Rydberg blockade on a 13-site patch of the kagome lattice, at detuning Δ = 6

13 atoms sit on a triangular grid of spacing 1 (dots are empty):
 .   1   .   .   .
   2   3   4   5
 6   .   7   .   8
   9  10  11  12
 .  13   .   .   .
A radius of 1.3 blockades 18 pairs: 1–2, 1–3, 2–3, 2–6, 3–4, 3–7, 4–5, 4–7, 5–8, 6–9, 7–10, 7–11, 8–12, 9–10, 9–13, 10–11, 10–13, 11–12. No such pair may be doubly excited. In units of half the Rabi frequency, H = −Σ σˣᵢ − Δk on the allowed configurations, where k counts excited atoms and Δ = 6. Bound the lowest energy E₀.

Bounds, including those on Hψ/ψ, ⟨k⟩ and the cliques' levels, are rounded outwards (lower ones down, upper ones up) unless marked ≈. Widths come from the printed bounds.

Keeping the blockade only inside the cliques {1,2,3}, {4,5}, {6,9}, {7,10,11}, {8,12}, {13} enlarges the space, which can only lower the energy. Each clique is then a superatom whose drive grows as √size, with lowest level −(6 + √(36 + 4×3))/2 > −6.465, −(6 + √(36 + 4×2))/2 > −6.317 and −(6 + √(36 + 4×1))/2 > −6.163, so E₀ ≥ −2×6.465 − 3×6.317 − 6.163 = −38.044.

Off-diagonal elements are ≤ 0, so E₀ ≥ min Hψ/ψ for any ψ > 0 (Barta). The N(k) configurations with k excitations leave at most F(k) atoms free to be excited. Take ψ = 2.9ᵏ. Then Hψ/ψ (last column) is lowest for an excited set that leaves the most free:
k | N | such a set | its free atoms | F | −k/2.9 − 6k − 2.9F ≥
0 | 1 | {} | {1…13} | 13 | −37.7
1 | 13 | {1} | {4…13} | 10 | −35.35
2 | 60 | {1,6} | {4,5,7,8,10,11,12,13} | 8 | −35.89
3 | 120 | {1,6,13} | {4,5,7,8,11,12} | 6 | −36.44
4 | 100 | {1,4,6,8} | {10,11,13} | 3 | −34.08
5 | 28 | {1,4,6,8,11} | {13} | 1 | −34.63
6 | 2 | {1,4,6,8,11,13} | {} | 0 | −38.07
So this ψ gives E₀ ≥ −38.07. From above, ψ = 14ᵏ weights the rows by N×196ᵏ, mostly k = 5 (6.7%) and k = 6 (93.2%). The unrounded weights give ⟨k⟩ ≥ 5.9309, so E₀ ≤ −(6 + 2/14)⟨k⟩ ≤ −36.43.

Now let ψ be any function of k. Barta gives E₀ ≥ −37.05 if every ratio r(k) = ψ(k+1)/ψ(k) has F(k)r(k) ≤ 37.05 − 6k − k/r(k−1). Rounding each down:
  r(0) = 37.05/13 → 2.85
  r(1) = (37.05 − 6 − 1/2.85)/10 → 3.069
  r(2) = (37.05 − 12 − 2/3.069)/8 → 3.049
  r(3) = (37.05 − 18 − 3/3.049)/6 → 3.011
  r(4) = (37.05 − 24 − 4/3.011)/3 → 3.907
  r(5) = (37.05 − 30 − 5/3.907)/1 → 5.77
and finally 37.05 − 36 − 6/5.77 ≈ 0.010 ≥ 0. This is a tridiagonal eigenproblem with squared off-diagonals (k+1)F(k) = 13, 20, 24, 24, 15, 6. Rayleigh's upper bound replaces F(k) by its mean (k+1)N(k+1)/N(k), giving 13, 2²×60/13 ≈ 18.5, 3²×120/60 ≈ 18.0, 4²×100/120 ≈ 13.3, 5²×28/100 ≈ 7.00, 6²×2/28 ≈ 2.57.

Or each excited atom brings its own factor:
atoms | neighbours | factor | true occupation ≈
1, 13 | 1: {2,3} | 5.77 | 0.97
5, 12 | 5: {4,8} | 3.16 | 0.49
6 | 6: {2,9} | 5.77 | 0.97
8 | 8: {5,12} | 3.16 | 0.49
2, 9 | 2: {1,3,6} | 0.31 | <0.0001
4, 11 | 4: {3,5,7} | 3.16 | 0.49
3, 10 | 3: {1,2,4,7} | 0.3 | <0.0001
7 | 7: {3,4,10,11} | 3.15 | 0.49
Of the 324 configurations, none is worse than the first of these three:
  none excited, all free: −3×5.77 − 2×0.31 − 2×0.3 − 5×3.16 − 3.15 ≥ −37.480
  {3,5,6,10,12} excited, none free: −30 − 2/0.3 − 2/3.16 − 1/5.77 ≥ −37.473
  {1,5,6,7,12,13} excited, none free: −36 − 3/5.77 − 2/3.16 − 1/3.15 ≥ −37.471
So E₀ ≥ −37.480, against −38.07 with one factor.

Barta's and Rayleigh's bounds, each optimized separately, with parameters counted after symmetry and widths relative to the 0.975 that driving provably gains below −36:
  ψ(k), from the two tridiagonal eigenvalues (6 parameters): [−37.0416, −36.4402], 62%
  a factor per excited atom (8 parameters): [−37.4700, −36.9743], 51%
  × a function of k (13 parameters): [−37.0414, −36.9744], 6.9%
  × a factor per free atom (20 parameters, 0.1 s): [−36.9842, −36.9744], 1.0%
  × pair factors at distance 2 in the blockade graph (27 parameters, 0.2 s): [−36.9840, −36.9744], 0.98%
  eigenvector (all 324 configurations): [−36.9751, −36.9750]

With 27 parameters, the ψ found by minimizing ⟨H⟩ has min Hψ/ψ ≈ −61.70, while Barta's best ψ has ⟨H⟩ ≈ −36.86.

Eigenvectors also give E₀ ≥ −35.5154 at Δ = 5.75 and −38.4378 at 6.25. By concavity in Δ, the ground state's ⟨k⟩ lies between 4(36.975 − 35.5154) = 5.8384 and 4(38.4378 − 36.975) = 5.8512. So a measurement finds one of the 2 maximum independent sets with probability ≥ ⟨k⟩ − 5 ≥ 0.8384 (numerically 0.85).